# Bounds from the two-particle reduced Hamiltonian: two C–H σ bonds and one empty orbital of [H₃C···H···CH₂CH=CH₂]⁺ with H1 1.12 Å from C2 and 1.79 Å from C6

The reacting complex [H₃C···H···CH₂CH=CH₂]⁺, with H1 1.12 Å from C2 and 1.79 Å from C6, in a straight line. Bond lengths in Å: C2–H3 1.08. We keep 4 electrons in 5 localized RHF/6-31G orbitals, and freeze the other 28. Filled in the mean field: 1 = σ(C2–H3), 2 = σ(H1–C2). Empty: 3 = p(C6), 4 = σ*(H1–C2), 5 = σ*(C2–H3). Only the repulsion integrals that round to at least 20 millihartree in size are kept, and the mean field of the others is included in h.

H = Σ h_pq E_pq + ½ Σ (pq|rs) (E_pq E_rs − δ_qr E_ps), where E_pq = a†_p↑ a_q↑ + a†_p↓ a_q↓. It is defined by these rounded integrals, in units of 10 millihartree, with h_pq = h_qp and (pq|rs) = (qp|rs) = (rs|pq). Any others are zero.
h11 = −226, h22 = −222, h33 = −102, h44 = −145, h55 = −138, h12 = −14, h13 = 2, h14 = 6, h15 = −17, h23 = −19, h24 = 13, h25 = −5, h34 = 16, h35 = −1, h45 = 1
(11|11) = 68, (11|22) = 38, (11|33) = 18, (11|44) = 44, (11|55) = 63, (22|22) = 63, (22|33) = 31, (22|44) = 61, (22|55) = 38, (33|33) = 56, (33|44) = 29, (33|55) = 18, (44|44) = 64, (44|55) = 43, (55|55) = 64
(12|12) = 2, (14|14) = 2, (15|15) = 16, (23|23) = 4, (24|24) = 15, (25|25) = 2, (45|45) = 2
(11|12) = 2, (11|13) = −2, (11|23) = 5, (11|24) = −9, (11|25) = 3, (11|34) = −2, (22|12) = 2, (22|14) = −3, (22|15) = 8, (22|23) = 9, (22|24) = 4, (22|34) = 2, (33|13) = 2, (33|15) = 2, (33|23) = −6, (33|24) = 5, (33|34) = 3, (44|12) = 2, (44|14) = −2, (44|15) = 10, (44|23) = 9, (55|13) = −2, (55|15) = −3, (55|23) = 5, (55|24) = −9, (55|25) = 2, (55|34) = −2
(12|14) = −2, (14|45) = 2, (15|23) = 2, (15|24) = −4, (24|34) = 4, (25|45) = −2

Proved bounds are rounded outwards, and the gaps between them come from the printed numbers. Means, estimates and other approximate numbers below are rounded one at a time, so a list of them can miss its exact total in the last digit, and one that shows as zero may just be small. The bounds and gains that are used to compare choices come from unrounded coefficients, so a proof with rounded ones can differ from them. Choices that are combined are tuned again together, so their gains do not simply add.

The aim is to bound the lowest energy E of 4 electrons from below, with a proof that diagonalizes only a two-particle matrix.

## A trial state

H is small enough to diagonalize numerically, so we use the ground state and its energy to choose a short trial state, allowing up to nine configurations and 36 determinants in all. For an upper bound, mix these configurations, where |↑↑0↓↓⟩ means a†_1↑ a†_2↑ a†_4↓ a†_5↓ acting on the vacuum, and so on:
φ1 = |22000⟩
φ2 = |02002⟩
φ3 = |20020⟩
φ4 = |↑↑0↓↓⟩ − |↑↓0↑↓⟩ − |↓↑0↓↑⟩ + |↓↓0↑↑⟩
φ5 = |↑↑↓0↓⟩ − |↑↓↑0↓⟩ − |↓↑↓0↑⟩ + |↓↓↑0↑⟩
φ6 = |20200⟩
The determinant |22000⟩ has the energy −2·226 − 2·222 + 68 + 63 + 4·38 − 2·2 = −617. By the Slater–Condon rules, the lower triangle of ⟨φi|H + 617|φj⟩ is
φ1: 0
φ2: 16, 172
φ3: 15, 0, 179
φ4: −16, −16, −16, 800
φ5: 8, 8, 0, 56, 612
φ6: 4, 0, 0, 0, 8, 157
Take ψ = 100 φ1 − 9 φ2 − 8 φ3 + 2 φ4 − φ5 − 2 φ6. Then ⟨ψ|H + 617|ψ⟩ = −31532 and ⟨ψ|ψ⟩ = 10169, so E ≤ −617 − 31532/10169 ≤ −620.10.

## Putting every pair in the lowest pair state

Each of N particles belongs to N − 1 pairs, so H is the sum over all pairs of M/(N − 1), where M = h(1) + h(2) + (N − 1) v(1, 2) is Coleman's reduced Hamiltonian for two particles, and v is the repulsion. If M's lowest eigenvalue is m, then M − m is a sum of projectors on pair states, each of which contributes the square of an operator that removes a pair. There are N(N − 1)/2 pairs, so E ≥ N m/2.

Write s12 for the singlet pair state of orbitals 1 and 2, t12 for their triplets, and so on. The diagonal of M is 2 h_pp + (N − 1)(pp|pp) for s_pp, and h_pp + h_qq + (N − 1)((pp|qq) ± (pq|pq)) for s_pq and t_pq. All eigenvalues below include the off-diagonal elements too, and were bounded in exact arithmetic.

With N = 4 electrons, the diagonal is
s11 −248, s12 −328, s13 −274, s14 −233, s15 −127, s22 −255, s23 −219, s24 −139, s25 −240, s33 −36, s34 −160, s35 −186, s44 −98, s45 −148, s55 −84
t12 −340, t13 −274, t14 −245, t15 −223, t23 −243, t24 −229, t25 −252, t34 −160, t35 −186, t45 −160
Its lowest singlet and triplet eigenvalues are at least −335.8 and −342.39, so E ≥ −2·342.39 = −684.78.

The same can be done with the 6 holes. The completely filled state has the energy 95. Holes repel each other as electrons do, and their one-particle matrix is minus the Fock matrix of that state, h′_pq = −h_pq − Σ_r (2 (pq|rr) − (pr|rq)):
h′11 = −148, h′22 = −154, h′33 = −142, h′44 = −254, h′55 = −230, h′12 = 6, h′13 = 2, h′14 = 2, h′15 = −18, h′23 = −18, h′24 = 5, h′25 = −3, h′34 = −15, h′35 = 1, h′45 = −1

With N = 6 holes, the diagonal is
s11 44, s12 −102, s13 −200, s14 −172, s15 17, s22 7, s23 −121, s24 −28, s25 −184, s33 −4, s34 −251, s35 −282, s44 −188, s45 −259, s55 −140
t12 −122, t13 −200, t14 −192, t15 −143, t23 −161, t24 −178, t25 −204, t34 −251, t35 −282, t45 −279
Its lowest singlet and triplet eigenvalues are at least −308.28 and −309.9, so E ≥ 95 − 3·309.9 = −834.7.

Electrons do better, so go on with electrons. The bound is still about 64.7 below the upper bound.

## Limits on how the pairs can be distributed

From now on let s12 and t12 also stand for the mean numbers of electron pairs in those states, and n1 for the mean number of electrons in orbital 1. Counting pairs gives 3 n1 = 2 s11 + Σ_q (s1q + t1q), over q ≠ 1. The bound lets all 6 pairs sit in one state, which fermions can't do. None of these quantities can be negative:
- 3 − Σ s, summed over all singlet states, which is half the excess of the total spin squared over its least value.
- 1 − n_p + s_pp, 2 − n_p − n_q + 2 s_pq and 6 − 3 n_p − 3 n_q + 2 t_pq, from squaring the operators that add a pair of electrons (the Q condition).
- n_p − 2 s_pp, n_p + s_pq − t_pq and 3 n_p − 3 s_pq − t_pq, from squaring the operators that flip a spin in p, or move a particle from p to q without or with a spin matrix (the G condition).
Subtracting any positive multiples of them from H only lowers it, and changes only the diagonal of M and a constant. Subtracting x s_pq or x t_pq lowers that element by 3x, and subtracting x n_p lowers each element by x for each of its particles in p.

Optimizing all 71 quantities together shows that they could raise the bound to about −642.28 (computed, not proved), and we look for a short proof that comes close to that. We add a few quantities at a time, and stop when the rest would close little of the gap to the upper bound.

## Round 1

The bound so far would be reached by about these numbers of pairs, after sharing out any under 0.1 among the rest:
t12 = 6
They imply n ≈ (2.00, 2.00, 0.00, 0.00, 0.00), against (1.98, 1.98, 0.00, 0.01, 0.02) in ψ. By itself a quantity can help only if it is negative for these numbers, and it can be used most heavily if it is nearly zero in ψ. Each table has a selection of the quantities not yet subtracted. Of those that are clearly negative, it has up to seven that are most negative compared with their effect on M, and any with Σ s. Of those that are clearly positive, it has the one that is smallest in ψ. The last column is what each quantity would add alone, with the best multiples (computed, not proved).

| quantity | for these numbers | in ψ | gain |
| --- | --- | --- | --- |
| 3 − Σ s | 3.00 | 0.00 | 0.0 |
| 1 − n1 + s11 | −1.00 | 0.01 | 34.1 |
| 1 − n2 + s22 | −1.00 | 0.01 | 28.0 |
| 2 − n1 − n2 + 2 s12 | −2.00 | 0.00 | 2.3 |
| n1 + s12 − t12 | −4.00 | 0.01 | 4.5 |
| n2 + s12 − t12 | −4.00 | 0.02 | 4.5 |

Optimizing these together, and leaving out those that add little, leads us to subtract
3.2(3 − Σ s) + 32.7(1 − n1 + s11) + 20.4(1 − n2 + s22)

This leaves the constant 62.7 to pay, and the diagonal of M becomes
s11 −271.1, s12 −265.3, s13 −231.7, s14 −190.7, s15 −84.7, s22 −265.8, s23 −189, s24 −109, s25 −210, s33 −26.4, s34 −150.4, s35 −176.4, s44 −88.4, s45 −138.4, s55 −74.4
t12 −286.9, t13 −241.3, t14 −212.3, t15 −190.3, t23 −222.6, t24 −208.6, t25 −231.6, t34 −160, t35 −186, t45 −160
Its lowest singlet and triplet eigenvalues are at least −290.16 and −290.19, so E ≥ −2·290.19 − 62.7 = −643.08.

## Where the slack is

As we saw, all the quantities together give about −642.28. They only change the diagonal of M. The full D, Q and G conditions, whose squares also mix different orbitals, would give about −620.35 with the same limit on the spin (both computed, not proved).

The lower bound is at most 22.98 below the upper bound. Evaluating each nonnegative part in ψ shows where that slack lies.

| part | slack |
| --- | --- |
| 3.2(3 − Σ s) | 0.00 |
| 32.7(1 − n1 + s11) | 0.26 |
| 20.4(1 − n2 + s22) | 0.14 |
| the pairs above the lowest eigenvalue of M | 22.58 |

## Result

So −643.08 ≤ E ≤ −620.10 is proved for this Hamiltonian. The window is 22.98 wide (about 230 millihartree). Diagonalizing in floating point gives E ≈ −620.27, which isn't part of the proof.

# The same method for 4 electrons in 5 orbitals of [H₃C···H···CH₂CH=CH₂]⁺ with H1 1.48 Å from C2 and 1.21 Å from C6

The reacting complex [H₃C···H···CH₂CH=CH₂]⁺, with H1 1.48 Å from C2 and 1.21 Å from C6, in a straight line. Bond lengths in Å: C2–H3 1.08. We keep 4 electrons in 5 localized RHF/6-31G orbitals, and freeze the other 28. Filled in the mean field: 1 = σ(C2–H3), 2 = σ(C2–H1–C6). Empty: 3 = σ*(H1–C6), 4 = σ*(H1–C2), 5 = σ*(C2–H3). Only the repulsion integrals that round to at least 20 millihartree in size are kept, and the mean field of the others is included in h.

H = Σ h_pq E_pq + ½ Σ (pq|rs) (E_pq E_rs − δ_qr E_ps), where E_pq = a†_p↑ a_q↑ + a†_p↓ a_q↓. It is defined by these rounded integrals, in units of 10 millihartree, with h_pq = h_qp and (pq|rs) = (qp|rs) = (rs|pq). Any others are zero.
h11 = −225, h22 = −205, h33 = −107, h44 = −168, h55 = −132, h12 = −5, h13 = 2, h14 = 5, h15 = −10, h23 = −15, h24 = 8, h25 = −4, h34 = 14, h35 = −2, h45 = 8
(11|11) = 70, (11|22) = 30, (11|33) = 23, (11|44) = 47, (11|55) = 64, (22|22) = 57, (22|33) = 54, (22|44) = 44, (22|55) = 29, (33|33) = 63, (33|44) = 35, (33|55) = 22, (44|44) = 58, (44|55) = 45, (55|55) = 64
(14|14) = 4, (15|15) = 16, (23|23) = 13, (24|24) = 10, (34|34) = 3, (45|45) = 3
(11|13) = −2, (11|23) = 5, (11|24) = −9, (11|25) = 2, (11|34) = 2, (22|14) = −3, (22|15) = 5, (22|23) = 6, (22|24) = 9, (22|34) = 5, (22|45) = −2, (33|14) = −2, (33|15) = 3, (33|23) = −3, (33|24) = 12, (33|34) = 2, (44|15) = 11, (44|23) = 8, (44|24) = −7, (44|34) = 4, (55|13) = −2, (55|15) = −3, (55|23) = 4, (55|24) = −9, (55|25) = 2, (55|34) = 2
(12|14) = −2, (14|45) = 3, (15|24) = −3, (23|34) = 5, (24|34) = 2

The aim is to bound the lowest energy E of 4 electrons from below, with a proof that diagonalizes only a two-particle matrix.

## A trial state

H is small enough to diagonalize numerically, so we use the ground state and its energy to choose a short trial state, allowing up to nine configurations and 36 determinants in all. For an upper bound, mix these configurations, where |20↑↓0⟩ means a†_1↑ a†_1↓ a†_3↑ a†_4↓ acting on the vacuum, and so on:
φ1 = |22000⟩
φ2 = |02002⟩
φ3 = |20200⟩
φ4 = |20020⟩
φ5 = |↑↑0↓↓⟩ − |↑↓0↑↓⟩ − |↓↑0↓↑⟩ + |↓↓0↑↑⟩
φ6 = |20↑↓0⟩ − |20↓↑0⟩
φ7 = |2↑0↓0⟩ − |2↓0↑0⟩
φ8 = |02020⟩
The determinant |22000⟩ has the energy −2·225 − 2·205 + 70 + 57 + 4·30 = −613. By the Slater–Condon rules, the lower triangle of ⟨φi|H + 613|φj⟩ is
φ1: 0
φ2: 16, 176
φ3: 13, 0, 174
φ4: 10, 0, 3, 135
φ5: −12, −12, 0, −12, 658
φ6: 0, 0, 40, 44, 0, 264
φ7: 2, 0, 10, −30, 18, 10, 128
φ8: 4, 3, 0, 0, 0, 0, 4, 138
Take ψ = 100 φ1 − 9 φ2 − 8 φ3 − 8 φ4 + 2 φ5 + 3 φ6 − 3 φ7 − 3 φ8. Then ⟨ψ|H + 613|ψ⟩ = −36520 and ⟨ψ|ψ⟩ = 10270, so E ≤ −613 − 36520/10270 ≤ −616.55.

## Putting every pair in the lowest pair state

All eigenvalues below include the off-diagonal elements too, and were bounded in exact arithmetic.

With N = 4 electrons, the diagonal is
s11 −240, s12 −340, s13 −263, s14 −240, s15 −117, s22 −239, s23 −111, s24 −211, s25 −250, s33 −25, s34 −161, s35 −173, s44 −162, s45 −156, s55 −72
t12 −340, t13 −263, t14 −264, t15 −213, t23 −189, t24 −271, t25 −250, t34 −179, t35 −173, t45 −174
Its lowest singlet and triplet eigenvalues are at least −347.15 and −342.91, so E ≥ −2·347.15 = −694.3.

The same can be done with the 6 holes. The completely filled state has the energy 112. Holes repel each other as electrons do, and their one-particle matrix is minus the Fock matrix of that state, h′_pq = −h_pq − Σ_r (2 (pq|rr) − (pr|rq)):
h′11 = −153, h′22 = −143, h′33 = −208, h′44 = −212, h′55 = −233, h′12 = 5, h′13 = 4, h′14 = 5, h′15 = −22, h′23 = −20, h′24 = 5, h′25 = −2, h′34 = −38, h′35 = 2, h′45 = −4

With N = 6 holes, the diagonal is
s11 44, s12 −146, s13 −246, s14 −110, s15 14, s22 −1, s23 −16, s24 −85, s25 −231, s33 −101, s34 −230, s35 −331, s44 −134, s45 −205, s55 −146
t12 −146, t13 −246, t14 −150, t15 −146, t23 −146, t24 −185, t25 −231, t34 −260, t35 −331, t45 −235
Its lowest singlet and triplet eigenvalues are at least −338.74 and −340.62, so E ≥ 112 − 3·340.62 = −909.86.

Electrons do better, so go on with electrons. The bound is still about 77.8 below the upper bound.

## Limits on how the pairs can be distributed

From now on let s12 and t12 also stand for the mean numbers of electron pairs in those states, and n1 for the mean number of electrons in orbital 1. Counting pairs gives 3 n1 = 2 s11 + Σ_q (s1q + t1q), over q ≠ 1. None of these quantities can be negative:
- 3 − Σ s, summed over all singlet states, which is half the excess of the total spin squared over its least value.
- 1 − n_p + s_pp, 2 − n_p − n_q + 2 s_pq and 6 − 3 n_p − 3 n_q + 2 t_pq, from squaring the operators that add a pair of electrons (the Q condition).
- n_p − 2 s_pp, n_p + s_pq − t_pq and 3 n_p − 3 s_pq − t_pq, from squaring the operators that flip a spin in p, or move a particle from p to q without or with a spin matrix (the G condition).
Subtracting x s_pq or x t_pq lowers that element by 3x, and subtracting x n_p lowers each element by x for each of its particles in p.

Optimizing all 71 quantities together shows that they could raise the bound to about −642.21 (computed, not proved), and we look for a short proof that comes close to that.

## Round 1

The bound so far would be reached by about these numbers of pairs, after sharing out any under 0.1 among the rest:
s12 = 5.68, s14 = 0.32
They imply n ≈ (2.00, 1.89, 0.00, 0.11, 0.00), against (1.98, 1.97, 0.01, 0.02, 0.02) in ψ. The last column is what each quantity would add alone, with the best multiples (computed, not proved).

| quantity | for these numbers | in ψ | gain |
| --- | --- | --- | --- |
| 3 − Σ s | −3.00 | 0.00 | 4.2 |
| 1 − n1 + s11 | −1.00 | 0.01 | 38.0 |
| 1 − n2 + s22 | −0.89 | 0.01 | 25.3 |
| 2 − n1 − n2 + 2 s12 | 9.47 | 0.00 | 0.0 |
| 6 − 3 n1 − 3 n2 + 2 t12 | −5.68 | 0.00 | 4.2 |
| 3 n1 − 3 s12 − t12 | −11.04 | 0.09 | 8.3 |
| 3 n2 − 3 s12 − t12 | −11.36 | 0.05 | 8.5 |
| 3 n4 − 3 s14 − t14 | −0.64 | 0.01 | 5.2 |

Optimizing these together, and leaving out those that add little, leads us to subtract
4.2(3 − Σ s) + 41.7(1 − n1 + s11) + 15.4(1 − n2 + s22)

This leaves the constant 69.7 to pay, and the diagonal of M becomes
s11 −269.1, s12 −270.3, s13 −208.7, s14 −185.7, s15 −62.7, s22 −241.8, s23 −83, s24 −183, s25 −222, s33 −12.4, s34 −148.4, s35 −160.4, s44 −149.4, s45 −143.4, s55 −59.4
t12 −282.9, t13 −221.3, t14 −222.3, t15 −171.3, t23 −173.6, t24 −255.6, t25 −234.6, t34 −179, t35 −173, t45 −174
Its lowest singlet and triplet eigenvalues are at least −286.85 and −286.84, so E ≥ −2·286.85 − 69.7 = −643.4.

## Where the slack is

As we saw, all the quantities together give about −642.21. They only change the diagonal of M. The full D, Q and G conditions, whose squares also mix different orbitals, would give about −616.86 with the same limit on the spin (both computed, not proved).

The lower bound is at most 26.85 below the upper bound.

| part | slack |
| --- | --- |
| 4.2(3 − Σ s) | 0.00 |
| 41.7(1 − n1 + s11) | 0.37 |
| 15.4(1 − n2 + s22) | 0.22 |
| the pairs above the lowest eigenvalue of M | 26.26 |

## Result

So −643.40 ≤ E ≤ −616.55 is proved for this Hamiltonian. The window is 26.85 wide (about 269 millihartree). Diagonalizing in floating point gives E ≈ −616.72, which isn't part of the proof.

# The same method for two C–H σ bonds and one empty orbital of [H₃C···H···CH₂CH=CH₂]⁺ with H1 2.37 Å from C2 and 1.10 Å from C6

The reacting complex [H₃C···H···CH₂CH=CH₂]⁺, with H1 2.37 Å from C2 and 1.10 Å from C6, in a straight line. Bond lengths in Å: C2–H3 1.08. We keep 4 electrons in 5 localized RHF/6-31G orbitals, and freeze the other 28. Filled in the mean field: 1 = σ(C2–H3), 2 = σ(H1–C6). Empty: 3 = σ*(H1–C6), 4 = p(C2), 5 = σ*(C2–H3).

H = Σ h_pq E_pq + ½ Σ (pq|rs) (E_pq E_rs − δ_qr E_ps), where E_pq = a†_p↑ a_q↑ + a†_p↓ a_q↓. It is defined by these rounded integrals, in units of 10 millihartree, with h_pq = h_qp and (pq|rs) = (qp|rs) = (rs|pq). Any others are zero.
h11 = −211, h22 = −184, h33 = −96, h44 = −164, h55 = −119, h12 = −1, h14 = −2, h15 = −5, h23 = −8, h24 = −1, h25 = −1, h34 = −3, h35 = 1, h45 = −8
(11|11) = 71, (11|22) = 19, (11|33) = 18, (11|44) = 50, (11|55) = 64, (22|22) = 64, (22|33) = 61, (22|44) = 25, (22|55) = 18, (33|33) = 63, (33|44) = 23, (33|55) = 17, (44|44) = 59, (44|55) = 46, (55|55) = 64
(14|14) = 4, (15|15) = 16, (23|23) = 15, (24|24) = 2, (34|34) = 1, (45|45) = 3
(11|13) = −1, (11|14) = −1, (11|15) = 1, (11|23) = 3, (11|24) = 5, (11|25) = 1, (11|34) = −2, (11|45) = 1, (22|14) = 2, (22|15) = 2, (22|23) = 2, (22|24) = −8, (22|34) = −1, (22|45) = 1, (33|14) = 2, (33|15) = 2, (33|23) = −1, (33|24) = −7, (33|34) = −1, (33|45) = 1, (44|14) = 1, (44|15) = 11, (44|23) = 4, (44|24) = 6, (44|34) = −2, (55|12) = −1, (55|13) = −1, (55|14) = −1, (55|15) = −4, (55|23) = 3, (55|24) = 4, (55|25) = 1, (55|34) = −2
(12|14) = 1, (14|15) = 1, (14|45) = 3, (15|23) = 1, (15|24) = 1, (15|34) = −1, (23|34) = −3

The aim is to bound the lowest energy E of 4 electrons from below, with a proof that diagonalizes only a two-particle matrix.

## A trial state

H is small enough to diagonalize numerically, so we use the ground state and its energy to choose a short trial state, allowing up to nine configurations and 36 determinants in all. For an upper bound, mix these configurations, where |020↑↓⟩ means a†_2↑ a†_2↓ a†_4↑ a†_5↓ acting on the vacuum, and so on:
φ1 = |22000⟩
φ2 = |02002⟩
φ3 = |20200⟩
φ4 = |02020⟩
φ5 = |020↑↓⟩ − |020↓↑⟩
The determinant |22000⟩ has the energy −2·211 − 2·184 + 71 + 64 + 4·19 = −579. By the Slater–Condon rules, the lower triangle of ⟨φi|H + 579|φj⟩ is
φ1: 0
φ2: 16, 173
φ3: 15, 0, 171
φ4: 4, 3, 0, 102
φ5: 2, −12, 0, −12, 250
Take ψ = 50 φ1 − 5 φ2 − 4 φ3 − 2 φ4 − φ5. Then ⟨ψ|H + 579|ψ⟩ = −7389 and ⟨ψ|ψ⟩ = 2547, so E ≤ −579 − 7389/2547 ≤ −581.90.

## Putting every pair in the lowest pair state

All eigenvalues below include the off-diagonal elements too, and were bounded in exact arithmetic.

With N = 4 electrons, the diagonal is
s11 −209, s12 −338, s13 −253, s14 −213, s15 −90, s22 −176, s23 −52, s24 −267, s25 −249, s33 −3, s34 −188, s35 −164, s44 −151, s45 −136, s55 −46
t12 −338, t13 −253, t14 −237, t15 −186, t23 −142, t24 −279, t25 −249, t34 −194, t35 −164, t45 −154
Its lowest singlet and triplet eigenvalues are at least −340.69 and −339.61, so E ≥ −2·340.69 = −681.38.

The same can be done with the 6 holes. The completely filled state has the energy 55. Holes repel each other as electrons do, and their one-particle matrix is minus the Fock matrix of that state, h′_pq = −h_pq − Σ_r (2 (pq|rr) − (pr|rq)):
h′11 = −142, h′22 = −109, h′33 = −189, h′44 = −173, h′55 = −216, h′12 = 3, h′13 = 3, h′14 = −4, h′15 = −19, h′23 = −13, h′24 = −3, h′25 = −2, h′34 = 16, h′35 = −1, h′45 = 3

With N = 6 holes, the diagonal is
s11 71, s12 −156, s13 −241, s14 −45, s15 42, s22 102, s23 82, s24 −147, s25 −235, s33 −63, s34 −242, s35 −320, s44 −51, s45 −144, s55 −112
t12 −156, t13 −241, t14 −85, t15 −118, t23 −68, t24 −167, t25 −235, t34 −252, t35 −320, t45 −174
Its lowest singlet and triplet eigenvalues are at least −322.62 and −322.62, so E ≥ 55 − 3·322.62 = −912.86.

Electrons do better, so go on with electrons. The bound is still about 99.5 below the upper bound.

## Limits on how the pairs can be distributed

From now on let s12 and t12 also stand for the mean numbers of electron pairs in those states, and n1 for the mean number of electrons in orbital 1. Counting pairs gives 3 n1 = 2 s11 + Σ_q (s1q + t1q), over q ≠ 1. None of these quantities can be negative:
- 3 − Σ s, summed over all singlet states, which is half the excess of the total spin squared over its least value.
- 1 − n_p + s_pp, 2 − n_p − n_q + 2 s_pq and 6 − 3 n_p − 3 n_q + 2 t_pq, from squaring the operators that add a pair of electrons (the Q condition).
- n_p − 2 s_pp, n_p + s_pq − t_pq and 3 n_p − 3 s_pq − t_pq, from squaring the operators that flip a spin in p, or move a particle from p to q without or with a spin matrix (the G condition).
Subtracting x s_pq or x t_pq lowers that element by 3x, and subtracting x n_p lowers each element by x for each of its particles in p.

Optimizing all 71 quantities together shows that they could raise the bound to about −600.95 (computed, not proved), and we look for a short proof that comes close to that.

## Round 1

The bound so far would be reached by about these numbers of pairs, after sharing out any under 0.1 among the rest:
s12 = 5.89, s14 = 0.11
They imply n ≈ (2.00, 1.96, 0.00, 0.04, 0.00), against (1.98, 1.99, 0.01, 0.00, 0.02) in ψ. The last column is what each quantity would add alone, with the best multiples (computed, not proved).

| quantity | for these numbers | in ψ | gain |
| --- | --- | --- | --- |
| 3 − Σ s | −3.00 | 0.00 | 1.1 |
| 1 − n1 + s11 | −1.00 | 0.01 | 48.5 |
| n1 − 2 s11 | 2.00 | 0.00 | 0.0 |
| 1 − n2 + s22 | −0.96 | 0.01 | 62.8 |
| 6 − 3 n1 − 3 n2 + 2 t12 | −5.89 | 0.00 | 1.1 |
| 3 n1 − 3 s12 − t12 | −11.67 | 0.04 | 2.2 |
| 3 n2 − 3 s12 − t12 | −11.78 | 0.07 | 2.2 |
| 3 n4 − 3 s14 − t14 | −0.22 | 0.01 | 1.0 |

Optimizing these together, and leaving out those that add little, leads us to subtract
2.9(3 − Σ s) + 38.8(1 − n1 + s11) + 46.7(1 − n2 + s22)

This leaves the constant 94.2 to pay, and the diagonal of M becomes
s11 −239.1, s12 −243.8, s13 −205.5, s14 −165.5, s15 −42.5, s22 −214, s23 3.4, s24 −211.6, s25 −193.6, s33 5.7, s34 −179.3, s35 −155.3, s44 −142.3, s45 −127.3, s55 −37.3
t12 −252.5, t13 −214.2, t14 −198.2, t15 −147.2, t23 −95.3, t24 −232.3, t25 −202.3, t34 −194, t35 −164, t45 −154
Its lowest singlet and triplet eigenvalues are at least −255.65 and −255.69, so E ≥ −2·255.69 − 94.2 = −605.58.

## Round 2

The bound so far would be reached by about these numbers of pairs, after sharing out any under 0.1 among the rest:
s12 = 0.17, s22 = 1.4, s24 = 1.36, t12 = 2.94, t14 = 0.13
They imply n ≈ (1.08, 2.42, 0.00, 0.50, 0.00).

| quantity | for these numbers | in ψ | gain |
| --- | --- | --- | --- |
| n1 − 2 s11 | 1.08 | 0.00 | 0.0 |
| 2 − n1 − n2 + 2 s12 | −1.16 | 0.00 | 3.4 |
| n1 + s12 − t12 | −1.69 | 0.01 | 3.5 |
| 2 − n2 − n3 + 2 s23 | −0.42 | 0.00 | 1.6 |
| 6 − 3 n2 − 3 n3 + 2 t23 | −1.27 | 0.00 | 1.6 |
| 6 − 3 n2 − 3 n4 + 2 t24 | −2.76 | 0.04 | 3.7 |
| 3 n4 − 3 s24 − t24 | −2.59 | 0.00 | 3.5 |
| 6 − 3 n2 − 3 n5 + 2 t25 | −1.27 | 0.04 | 1.5 |

Optimizing these together with the ones subtracted earlier, and leaving out those that add little, leads us to subtract, in all,
6.5(3 − Σ s) + 35.6(1 − n1 + s11) + 62.1(1 − n2 + s22) + 3(2 − n1 − n2 + 2 s12) + 1.7(6 − 3 n2 − 3 n4 + 2 t24)

This leaves the constant 133.4 to pay, and the diagonal of M becomes
s11 −219.1, s12 −227.7, s13 −194.9, s14 −149.8, s15 −31.9, s22 −202.4, s23 37.7, s24 −172.2, s25 −159.3, s33 16.5, s34 −163.4, s35 −144.5, s44 −121.3, s45 −111.4, s55 −26.5
t12 −229.2, t13 −214.4, t14 −193.3, t15 −147.4, t23 −71.8, t24 −213.9, t25 −178.8, t34 −188.9, t35 −164, t45 −148.9
Its lowest singlet and triplet eigenvalues are at least −234.02 and −234.05, so E ≥ −2·234.05 − 133.4 = −601.5.

## Where the slack is

As we saw, all the quantities together give about −600.95. They only change the diagonal of M. The full D, Q and G conditions, whose squares also mix different orbitals, would give about −582.14 with the same limit on the spin (both computed, not proved).

The lower bound is at most 19.60 below the upper bound.

| part | slack |
| --- | --- |
| 6.5(3 − Σ s) | 0.00 |
| 35.6(1 − n1 + s11) | 0.43 |
| 62.1(1 − n2 + s22) | 0.39 |
| 3(2 − n1 − n2 + 2 s12) | 0.00 |
| 1.7(6 − 3 n2 − 3 n4 + 2 t24) | 0.06 |
| the pairs above the lowest eigenvalue of M | 18.71 |
| rounding of the total and of the rows above | 0.01 |

## Result

So −601.50 ≤ E ≤ −581.90 is proved for this Hamiltonian. The window is 19.60 wide (about 196 millihartree). Diagonalizing in floating point gives E ≈ −582.09, which isn't part of the proof.